A correlation in the Blume–Capel model on the star (3.12.12) lattice

The infinite star (3.12.12) lattice has sites A to F in each cell (x,y). The bonds are A–B, A–C, A–F(0,−1), B–C, B–E(−1,0), C–D, D–E, D–F, E–F and their translates, where a bare letter means cell 0. Each site has a spin σ = +1, 0 or −1. The Boltzmann weight has a factor (3/2)^(σᵢσⱼ) for each bond. Bound ⟨σᵢσⱼ⟩ on sites C and D, averaged over the lattice's symmetries, in any periodic Gibbs state.

Bounds are rounded outwards (lower ones down, upper ones up), and the gaps between them come from the printed numbers.

Averaging over lattice symmetries and reversing all spins keeps a state Gibbs. In a Gibbs state any finite set of free sites has Boltzmann probabilities given its boundary (the Dobrushin–Lanford–Ruelle equations), but the boundary's distribution is unknown. So any quantity's average lies between its least and greatest conditional mean, and terms that average to zero by symmetry may be added to it first. The tables give these conditional means, with one boundary state for each distinct row of means, and in each ⟨X⟩ is the wanted average.

Let site 0 = A be free, with the boundary 1 = B, 2 = C, 3 = F(0,−1). Take X = σ₀σ₃, Y = σ₀² and V = σ₃². By symmetry ⟨Y⟩ = ⟨V⟩.
boundary | odds +:0:− | X | Y | V | X − (1/4)(Y − V) | X + (2/3)(Y − V)
+++ | 729:216:64 | 665/1009 | 793/1009 | 1 | 0.713 | 521/1009
++0 | 81:36:16 | 0 | 97/133 | 0 | −0.182 | 0.486
++− | 9:6:4 | −5/19 | 13/19 | 1 | −7/38 | −0.474
+0+ | 81:36:16 | 65/133 | 97/133 | 1 | 0.556 | 0.308
+00 | 9:6:4 | 0 | 13/19 | 0 | −0.171 | 0.456
+0− | 1:1:1 | 0 | 2/3 | 1 | 0.083 | −0.222
+−+ | 9:6:4 | 5/19 | 13/19 | 1 | 0.342 | 0.053
+−0 | 1:1:1 | 0 | 2/3 | 0 | −0.167 | 0.444
X − (1/4)(Y − V) is least at ++−, so ⟨X⟩ ≥ −7/38. X + (2/3)(Y − V) is greatest at +++, so ⟨X⟩ ≤ 521/1009.

Let sites 0 = F(0,−1) and 1 = A be free, with the boundary 2 = D(0,−1), 3 = E(0,−1), 4 = B, 5 = C. Take X = σ₀σ₁, Y = (σ₀σ₂ + σ₀σ₃ + σ₁σ₄ + σ₁σ₅)/4 and V = (σ₂σ₃ + σ₄σ₅)/2. By symmetry ⟨Y⟩ = ⟨V⟩.
boundary | X | Y | V | X − (2/15)(Y − V) | X + (1/6)(Y − V)
++++ | 0.420 | 0.583 | 1 | 0.476 | 0.3505
+++0 | 13/41 | 181/492 | 1/2 | 0.335 | 0.295
+++− | 0.195 | 0.248 | 0 | 0.162 | 0.236
++00 | 0.1947 | 0.2479 | 1/2 | 0.228 | 0.153
++0− | 52/749 | 192/749 | 1/2 | 0.102 | 0.029
++−− | −0.0393 | 0.3915 | 1 | 0.0418 | −0.141
+0+0 | 65/257 | 85/514 | 0 | 0.231 | 0.280
+0+− | 13/71 | 19/284 | −1/2 | 0.108 | 0.278
+000 | 13/71 | 19/284 | 0 | 0.174 | 0.194
+00− | 65/547 | 55/547 | 0 | 0.105 | 0.136
+−+− | 5/28 | 0 | −1 | 0.045 | 0.345
+−00 | 5/28 | 0 | −1/2 | 0.112 | 0.262
0000 | 5/28 | 0 | 0 | 0.179 | 0.179
X − (2/15)(Y − V) is least at ++−−, so ⟨X⟩ ≥ 0.0418. X + (1/6)(Y − V) is greatest at ++++, so ⟨X⟩ ≤ 0.3505.

Let sites 0 = E(−1,0), 1 = A and 2 = B be free, with the boundary 3 = D(−1,0), 4 = F(−1,0), 5 = C, 6 = F(0,−1). Take X = σ₀σ₂, Y = σ₀σ₁, V = σ₀σ₅ and W = (σ₀σ₅ + σ₂σ₃ + σ₂σ₄ + σ₂σ₆ + σ₅σ₆)/5. By symmetry ⟨Y⟩ = ⟨V⟩ and ⟨Y⟩ = ⟨W⟩.
boundary | X | Y | V | W | X + (5/14)(Y − V) − (2/13)(Y − W) | X + (2/11)(Y − V) + (1/5)(Y − W)
++++ | 0.37337 | 0.33808 | 0.56538 | 0.60757 | 0.334 | 0.27814
+++0 | 0.351 | 0.224 | 0.557 | 0.289 | 0.242 | 0.277
+++− | 0.322 | 0.085 | 0.546 | −0.013 | 0.142 | 0.258
++0+ | 0.231 | 0.184 | 0 | 0.121 | 0.287 | 0.277
++00 | 0.198 | 0.052 | 0 | 0.053 | 0.217 | 0.207
++0− | 0.1646 | −0.0804 | 0 | 0.0124 | 0.150 | 0.131
++−+ | 0.0706 | 0.0186 | −0.4411 | −0.3746 | 0.174 | 0.233
++−0 | 0.0399 | −0.0975 | −0.4274 | −0.1705 | 0.146 | 0.114
++−− | 0.01445 | −0.19297 | −0.41596 | 0.06286 | 0.133 | 0.004
+0++ | 0.2881 | 0.2241 | 0.3582 | 0.4497 | 0.275 | 0.219
+0+0 | 0.274 | 0.153 | 0.346 | 0.149 | 0.204 | 0.240
+0+− | 65/253 | 0.06761 | 145/437 | −0.13364 | 0.131599 | 0.249
+00+ | 0.204 | 0.121 | 0 | 0.057 | 0.237 | 0.239
+000 | 65/349 | 0.049 | 0 | 5/349 | 0.198 | 0.202
+00− | 0.168 | −0.022 | 0 | 0 | 0.164 | 0.160
+0−+ | 65/538 | 0.032 | −0.200 | −0.322 | 0.149 | 0.234
+0−0 | 0.106 | −0.020 | −0.184 | −0.091 | 0.154 | 0.150
+0−− | 0.094 | −0.062 | −0.170 | 0.166 | 0.168 | 0.068
+−++ | 0.190 | 0.085 | 0.102 | 0.298 | 0.217 | 0.144
+−+0 | 0.188 | 0.068 | 0.088 | 85/4807 | 0.173 | 0.194
+−+− | 0.1861 | 0.0490 | 0.0716 | −0.2401 | 0.134 | 0.240
+−0+ | 0.182 | 0.049 | 0 | 5/349 | 0.194 | 0.198
+−00 | 95/523 | 25/523 | 0 | 0 | 0.191 | 0.200
X + (5/14)(Y − V) − (2/13)(Y − W) is least at +0+−, so ⟨X⟩ ≥ 0.1315. X + (2/11)(Y − V) + (1/5)(Y − W) is greatest at ++++, so ⟨X⟩ ≤ 0.2782.

Using every such identity gives a linear program for the boundary states' probabilities. Each row below adds one set of free sites, which replaces any that it contains. Gaps are relative to |⟨σᵢσⱼ⟩|, which is 0.196 at the last row's midpoint.
region added | unknowns | ⟨σᵢσⱼ⟩ ≥ | ⟨σᵢσⱼ⟩ ≤ | gap | time
each single site | 10 | −0.026 | 0.430 | 233% | <0.01 s
A, B | 10 | 0.101 | 0.309 | 106% | <0.01 s
F(0,−1), A | 27 | 0.108 | 0.309 | 103% | 0.01 s
A, B, C | 23 | 0.137 | 0.309 | 88% | <0.01 s
E(−1,0), A, B | 47 | 0.156 | 0.236 | 41% | 0.03 s
A, B, C, D | 25 | 0.169 | 0.236 | 34% | 0.01 s
D(−1,0), E(−1,0), A, B, C | 41 | 0.184 | 0.207 | 12% | 0.07 s
D(−1,0), E(−1,0), F(−1,0), A, B, C | 17 | 0.184 | 0.207 | 12% | 0.03 s
D(0,−1), E(0,−1), F(0,−1), A(1,−1), B(1,−1), A, B | 87 | 0.184 | 0.207 | 12% | 2 s

In row 7, the range is [0.132, 0.263] from one region and its own symmetries alone, [0.174, 0.213] with identities between single sites and [0.184, 0.207] with those between pairs. The largest shifts, in total variation, that each neighbour alone can cause in a site's distribution sum to as much as 3×110/399 ≈ 0.827, so Dobrushin's criterion proves the Gibbs state unique. With the weight (3/2)^(σᵢσⱼ) changed to w^(σᵢσⱼ), row 7 gives [0.059, 0.060] at w = 8/7, [0.100, 0.103] at w = 5/4, [0.300, 0.493] at w = 2 and [0.390, 0.880] at w = 3.